Density-matrix bounds for CNNO as O–N1–N2 bends, (8e, 7o)

The model geometry is planar Cs, with these bond lengths in Å: N1–O 1.17; N1–N2 1.42; C–N2 1.19. Angles: O–N1–N2 114°, C–N2–N1 157°. Dihedral: O–N1–N2–C 180°. From there the angle O–N1–N2 is set to θ = 90°, 105°, 120°, 135°, 150°, 165° and 180°, the two arms turning rigidly in the molecular plane. At each point H is the Coulomb Hamiltonian of 8 electrons in the 7 natural orbitals of a ¹A′ CASSCF/cc-pVDZ solution, with 10 inner orbitals (10 a′) kept full. This finite model is defined by its integrals in double precision, and its lower bounds say nothing about the continuum.

Orbitals at 120° (Cs labels; main atomic weights):
1 (a′): on C; C 2s 68%, C 2p 28%
2 (a″): π(N1–N2, C–N2); N2 2p 66%, C 2p 26%
3 (a′): in-plane π(C–N2); N2 2p 64%, C 2p 31%
4 (a″): π(N1–O); O 2p 56%, N1 2p 37%
5 (a″): π*(N1–O); N1 2p 51%, O 2p 42%
6 (a′): in-plane π*(C–N2); C 2p 66%, N2 2p 29%
7 (a″): π*(C–N2); C 2p 63%, N2 2p 31%

E(θ) is H's lowest singlet eigenvalue, in millihartree (mEh) from −221.467 hartree. The correlation energy will mean its depth below the restricted Hartree–Fock solution of H that is reached from Φ, the closed-shell determinant of these orbitals with most weight in that state. How do the lower bounds hold up along this path, and do MP2 or coupled cluster fall below them?

Energy bounds are rounded outwards (lower ones down, upper ones up), and MP2, CCSD and CCSD(T) energies towards E. The bounds' gaps, and the percentages that follow, come from the printed numbers.

⟨H⟩ is linear in the one- and two-electron density matrices (the moments), so its minimum under conditions that every state obeys is a lower bound, here certified in interval arithmetic. The minimizing moments are called the optimum. With annihilators a, occupations n = a†a and their total N, ⟨B†B⟩ ≥ 0 for any linear combination B of monomials aa (D), a†a† (Q) or a†a (G). For aaa (T1) or a†aa (T2), the three-electron terms cancel in ⟨B†B + BB†⟩ ≥ 0. The moments are spin-invariant, and obey the sum rules ⟨X(N − 8)⟩ = ⟨XS_z⟩ = 0 for X = 1 or a†a.

Full CI gives the trial state Ψ (¹A′), which is numerically exact, so the gaps below are the lower bounds' own slack.
θ | natural occupations | weight of Φ | correlation energy | E ≤
90° | 1.99 1.95 1.94 1.89 0.11 0.07 0.06 | 0.89 | 129 | −78.216
105° | 1.99 1.95 1.94 1.89 0.11 0.06 0.06 | 0.89 | 125 | −125.645
120° | 1.98 1.95 1.95 1.89 0.11 0.06 0.06 | 0.89 | 124 | −124.373
135° | 1.98 1.95 1.95 1.89 0.11 0.06 0.06 | 0.89 | 123 | −92.079
150° | 1.98 1.96 1.94 1.90 0.10 0.06 0.05 | 0.89 | 123 | −38.947
165° | 1.98 1.96 1.94 1.90 0.10 0.06 0.05 | 0.89 | 123 | 23.483
180° | 1.99 1.96 1.94 1.90 0.10 0.07 0.05 | 0.89 | 126 | 61.462

Lower bounds, with each gap as a share of the correlation energy:
θ | DQ | DQG | DQG+T1 | DQG+T1+T2
90° | −479 (311%) | −86.73 (6.6%) | −81.59 (2.6%) | −78.915 (0.54%)
105° | −521 (316%) | −134.45 (7.0%) | −128.90 (2.6%) | −126.297 (0.52%)
120° | −525 (323%) | −133.39 (7.3%) | −127.60 (2.6%) | −125.005 (0.51%)
135° | −500 (332%) | −101.18 (7.4%) | −95.31 (2.6%) | −92.708 (0.51%)
150° | −455 (338%) | −48.02 (7.4%) | −42.20 (2.6%) | −39.582 (0.52%)
165° | −402 (346%) | 14.68 (7.2%) | 20.24 (2.6%) | 22.844 (0.52%)
180° | −371 (343%) | 52.94 (6.8%) | 58.14 (2.6%) | 60.812 (0.52%)
mean seconds | 0.04 | 0.09 | 0.2 | 1.3

Next is the DQG optimum, uncertified. An eigenvalue is the least value of a condition's mean square over B with coefficients of norm 1 (– if above −10⁻⁵).
θ | DQG gap | largest difference from Ψ's occupations | T1 eigenvalue | T2 eigenvalue | gap closed by T1
90° | 8.514 | 0.020 | −0.012 | −0.018 | 60%
105° | 8.805 | 0.018 | −0.012 | −0.020 | 63%
120° | 9.017 | 0.017 | −0.012 | −0.021 | 64%
135° | 9.101 | 0.017 | −0.012 | −0.021 | 64%
150° | 9.073 | 0.017 | −0.012 | −0.020 | 64%
165° | 8.803 | 0.015 | −0.012 | −0.020 | 63%
180° | 8.522 | 0.012 | −0.012 | −0.019 | 61%

At 120°, Ψ has the leading weights |2222000⟩ 0.892, |2220200⟩ 0.047, |2112011⟩ 0.017 (digits are occupations of that point's natural orbitals, in order). The DQG optimum violates T2, for example on orbitals 1 [on C], 3 [in-plane π(C–N2)] and 6 [in-plane π*(C–N2)]. Take B₁ = a†₆↓a₃↑a₁↓ and B₂ = a†₃↓a₆↑a₁↓ (braces are anticommutators).
rounded mean of | Ψ | DQG
{B₁†, B₁} = n₁↓n₃↑(1−n₆↓) + (1−n₁↓)(1−n₃↑)n₆↓ = n₆↓ + n₁↓n₃↑ − n₁↓n₆↓ − n₃↑n₆↓ | 0.955 | 0.965
{B₂†, B₂} = n₁↓(1−n₃↓)n₆↑ + (1−n₁↓)n₃↓(1−n₆↑) | 0.021 | 0.014
{B₁†, B₂} = −[n₁↓ + (1−n₁↓)]a†₃↑a†₃↓a₆↓a₆↑ = −a†₃↑a†₃↓a₆↓a₆↑ | 0.123 | 0.132
In the last column the cross term's size exceeds the Cauchy–Schwarz limit √(0.965×0.014) = 0.116. For B = B₁ − 6B₂, ⟨B†B + BB†⟩ = 0.965 + 36×0.014 − 12×0.132 = −0.115, against 0.235 in Ψ. Alone, this 2×2 block gives E ≥ −133.25, closing 1.6% of the gap.

That optimum also violates T1, for example on orbitals 1 [on C], 3 [in-plane π(C–N2)] and 6 [in-plane π*(C–N2)]. Take B₁ = a₃↓a₃↑a₁↑ and B₂ = a₆↓a₆↑a₁↑.
rounded mean of | Ψ | DQG
{B₁†, B₁} = n₁↑n₃↑n₃↓ + (1−n₁↑)(1−n₃↑)(1−n₃↓) = 1 − n₁↑ − n₃↑ − n₃↓ + n₁↑n₃↑ + n₁↑n₃↓ + n₃↑n₃↓ | 0.955 | 0.960
{B₂†, B₂} = n₁↑n₆↑n₆↓ + (1−n₁↑)(1−n₆↑)(1−n₆↓) | 0.020 | 0.013
{B₁†, B₂} = [n₁↑ + (1−n₁↑)]a†₃↑a†₃↓a₆↓a₆↑ = a†₃↑a†₃↓a₆↓a₆↑ | −0.123 | −0.132
In the last column the cross term's size exceeds the Cauchy–Schwarz limit √(0.960×0.013) = 0.112. For B = B₁ + 6B₂, ⟨B†B + BB†⟩ = 0.960 + 36×0.013 − 12×0.132 = −0.156, against 0.199 in Ψ. Alone, this 2×2 block gives E ≥ −133.28, closing 1.2% of the gap.

At 135°, where the DQG gap is largest in mEh, Ψ has the leading weights |2222000⟩ 0.894, |2220200⟩ 0.046, |2112011⟩ 0.017. The DQG optimum violates T2, for example on orbitals 1 [on C], 3 [in-plane π(C–N2)] and 6 [in-plane π*(C–N2)]. Take B₁ = a†₆↓a₃↑a₁↓ and B₂ = a†₃↓a₆↑a₁↓.
rounded mean of | Ψ | DQG
{B₁†, B₁} = n₁↓n₃↑(1−n₆↓) + (1−n₁↓)(1−n₃↑)n₆↓ = n₆↓ + n₁↓n₃↑ − n₁↓n₆↓ − n₃↑n₆↓ | 0.955 | 0.965
{B₂†, B₂} = n₁↓(1−n₃↓)n₆↑ + (1−n₁↓)n₃↓(1−n₆↑) | 0.021 | 0.014
{B₁†, B₂} = −[n₁↓ + (1−n₁↓)]a†₃↑a†₃↓a₆↓a₆↑ = −a†₃↑a†₃↓a₆↓a₆↑ | 0.123 | 0.133
In the last column the cross term's size exceeds the Cauchy–Schwarz limit √(0.965×0.014) = 0.116. For B = B₁ − 6B₂, ⟨B†B + BB†⟩ = 0.965 + 36×0.014 − 12×0.133 = −0.127, against 0.235 in Ψ. Alone, this 2×2 block gives E ≥ −101.05, closing 1.4% of the gap.

That optimum also violates T1, for example on orbitals 1 [on C], 3 [in-plane π(C–N2)] and 6 [in-plane π*(C–N2)]. Take B₁ = a₃↓a₃↑a₁↑ and B₂ = a₆↓a₆↑a₁↑.
rounded mean of | Ψ | DQG
{B₁†, B₁} = n₁↑n₃↑n₃↓ + (1−n₁↑)(1−n₃↑)(1−n₃↓) = 1 − n₁↑ − n₃↑ − n₃↓ + n₁↑n₃↑ + n₁↑n₃↓ + n₃↑n₃↓ | 0.954 | 0.960
{B₂†, B₂} = n₁↑n₆↑n₆↓ + (1−n₁↑)(1−n₆↑)(1−n₆↓) | 0.021 | 0.014
{B₁†, B₂} = [n₁↑ + (1−n₁↑)]a†₃↑a†₃↓a₆↓a₆↑ = a†₃↑a†₃↓a₆↓a₆↑ | −0.123 | −0.133
In the last column the cross term's size exceeds the Cauchy–Schwarz limit √(0.960×0.014) = 0.116. For B = B₁ + 6B₂, ⟨B†B + BB†⟩ = 0.960 + 36×0.014 − 12×0.133 = −0.132, against 0.234 in Ψ. Alone, this 2×2 block gives E ≥ −101.08, closing 1.1% of the gap.

At 180°, Ψ has the leading weights |2222000⟩ 0.890, |2220200⟩ 0.046, |2202020⟩ 0.019. The DQG optimum violates T2, for example on orbitals 2 [π(N1–N2, C–N2)], 4 [π(N1–O)] and 7 [π*(C–N2)]. Take B₁ = a†₄↓a₇↑a₂↑ and B₂ = a†₄↓a₇↑a₄↑.
rounded mean of | Ψ | DQG
{B₁†, B₁} = n₂↑(1−n₄↓)n₇↑ + (1−n₂↑)n₄↓(1−n₇↑) = n₄↓ − n₂↑n₄↓ + n₂↑n₇↑ − n₄↓n₇↑ | 0.0026 | −0.0004
{B₂†, B₂} = n₄↑(1−n₄↓)n₇↑ + (1−n₄↑)n₄↓(1−n₇↑) | 0.0011 | −0.0007
{B₁†, B₂} = [(1−n₄↓)n₇↑ − n₄↓(1−n₇↑)]a†₂↑a₄↑ = −(n₄↓ − n₇↑)a†₂↑a₄↑ | 0.0002 | 0.0027
The last column's −0.0007 for B₂ is already impossible, and the cross term makes it worse. For B = B₁ − B₂, ⟨B†B + BB†⟩ = −0.0004 − 0.0007 − 2×0.0027 = −0.0065, against 0.0033 in Ψ. Alone, this 2×2 block, the better of two tried, gives E ≥ 53.01, closing 0.8% of the gap.

MP2, CCSD (iterated from the CISD amplitudes) and CCSD(T) are floating-point values for the same H, on the restricted Hartree–Fock solution that Φ relaxes to.
θ | HOMO–LUMO gap (hartree) | MP2 | CCSD | CCSD(T)
90° | 0.61 | −41.0 | −75.7 | −77.57
105° | 0.62 | −89.5 | −123.0 | −125.02
120° | 0.63 | −88.9 | −121.7 | −123.75
135° | 0.63 | −57.1 | −89.4 | −91.45
150° | 0.62 | −4.1 | −36.3 | −38.32
165° | 0.63 | 58.5 | 26.1 | 24.12
180° | 0.66 | 97.2 | 64.2 | 62.09
All the values shown lie above the upper bounds, and so above E.

One point's lower bound and another's upper bound enclose E(180°) − E(105°), which the trial energies put at 187.107.
conditions | at least | at most | width over that
DQG | 52.94 − (−125.645) = 178.585 | 61.462 − (−134.45) = 195.912 | 9.3%
DQG+T1 | 58.14 − (−125.645) = 183.785 | 61.462 − (−128.90) = 190.362 | 3.5%
DQG+T1+T2 | 60.812 − (−125.645) = 186.457 | 61.462 − (−126.297) = 187.759 | 0.70%
DQG+T1+T2 proves that 105° is the lowest of these points in this orbital space, whereas DQG+T1 cannot rule out 120°.